Lattice gas on a chain with the infinite-range repulsion 256(3/4)ʳ, altered at short range

Each site of an infinite chain holds at most one classical particle, and every pair at distance r costs V(r) = 256(3/4)ʳ, except that V(4) = 144. Bound the least energy per site, E₀, over all configurations of density θ = 1/4, 1/2, 2/3 or 5/7.

Bounds, including those on the terms of a sum, are rounded outwards (lower ones down, upper ones up). Gaps come from the printed bounds.

Number the particles along the chain. The distance from one to its k-th successor is an integer with mean k/θ. If a potential U is convex, Jensen's inequality says that it costs least when that distance takes only the two nearest integers. Summing over k gives Hubbard's lower bound.

Here V = 192, 144, 108, 144, 243/4, 729/16, … is not convex, as its second difference is −477/4 at r = 4. The greatest convex U below V differs from it in U(4) = 675/8.

Another bound treats distances below R exactly, by a linear program over the frequencies of R-site windows. The positive tail can be dropped, or kept as a convex potential by extending it linearly inwards. For R = 5 the extension is 243/2, 1701/16, 729/8 and 1215/16 at r = 1, 2, 3 and 4, which leaves 141/2, 603/16, 135/8 and 1089/16 for the windows. Hubbard's bound on the convex part is then added to theirs.

At θ = 1/4, k = 1 costs at least U(4) = 84.375 per particle. Each further step in k adds 4 to the distances, and all those terms add at least 37.491. The sum, times θ, gives E₀ ≥ 30.466. The most even pattern, 1000 repeated, has E ≤ 45.373. Repeating 10010000 does better, with E ≤ 30.561. So Hubbard's bound leaves a gap of 0.31% of that energy. The table gives the lower bounds from windows, with their gaps.

R | tail dropped | tail kept
5 | 12.000 (61%) | 30.466 (0.31%)
6 | 18.000 (41%) | 30.466 (0.31%)
8 | 21.093 (31%) | 30.466 (0.31%)
10 | 27.145 (11%) | 30.466 (0.31%)

So 30.466 ≤ E₀ ≤ 30.561.

At θ = 1/2, k = 1 costs at least U(2) = 144 per particle. Each further step in k adds 2 to the distances, and all those terms add at least 188.51. The sum, times θ, gives E₀ ≥ 166.25. The most even pattern, 10 repeated, has E ≤ 196.08. Repeating 11010010 does better, with E ≤ 168.65. So Hubbard's bound leaves a gap of 1.4%.

R | tail dropped | tail kept
5 | 100.50 (40%) | 167.75 (0.53%)
6 | 123.28 (27%) | 168.23 (0.25%)
8 | 138.94 (18%) | 168.23 (0.25%)
10 | 154.16 (8.6%) | 168.38 (0.16%)

So 168.38 ≤ E₀ ≤ 168.65.

At θ = 2/3, k = 1 to 2 cost at least (U(1) + U(2))/2 = 168 and U(3) = 108 per particle. Each further 2 in k adds 3 to the distances, and all those terms add at least 203.09. The sum, times θ, gives E₀ ≥ 319.39. The most even pattern, 110 repeated, has E ≤ 339.28. No period of up to 18 sites does better. So Hubbard's bound leaves a gap of 5.9%.

R | tail dropped | tail kept
5 | 228.00 (33%) | 339.27 (0.0029%)
6 | 252.25 (26%) | 339.27 (0.0029%)
8 | 293.74 (13%) | 339.27 (0.0029%)
10 | 315.37 (7.0%) | 339.27 (0.0029%)

So 339.27 ≤ E₀ ≤ 339.28, which meet to within rounding.

At θ = 5/7, k = 1 to 5 cost at least (3U(1) + 2U(2))/5 = 172.8, (U(2) + 4U(3))/5 = 115.2, (4U(4) + U(5))/5 = 79.65, (2U(5) + 3U(6))/5 ≥ 51.637 and U(7) ≥ 34.171 per particle. Each further 5 in k adds 7 to the distances, and all those terms add at least 69.437. The sum, times θ, gives E₀ ≥ 373.49. The most even pattern, 1110110 repeated, has E ≤ 407.57. Repeating 11110110110110 does better, with E ≤ 399.57. So Hubbard's bound leaves a gap of 6.5%.

R | tail dropped | tail kept
5 | 272.57 (32%) | 399.05 (0.13%)
6 | 303.75 (24%) | 399.05 (0.13%)
8 | 346.06 (13%) | 399.45 (0.030%)
10 | 369.85 (7.4%) | 399.54 (0.0075%)

So 399.54 ≤ E₀ ≤ 399.57.

The linear programs took 0.6 s.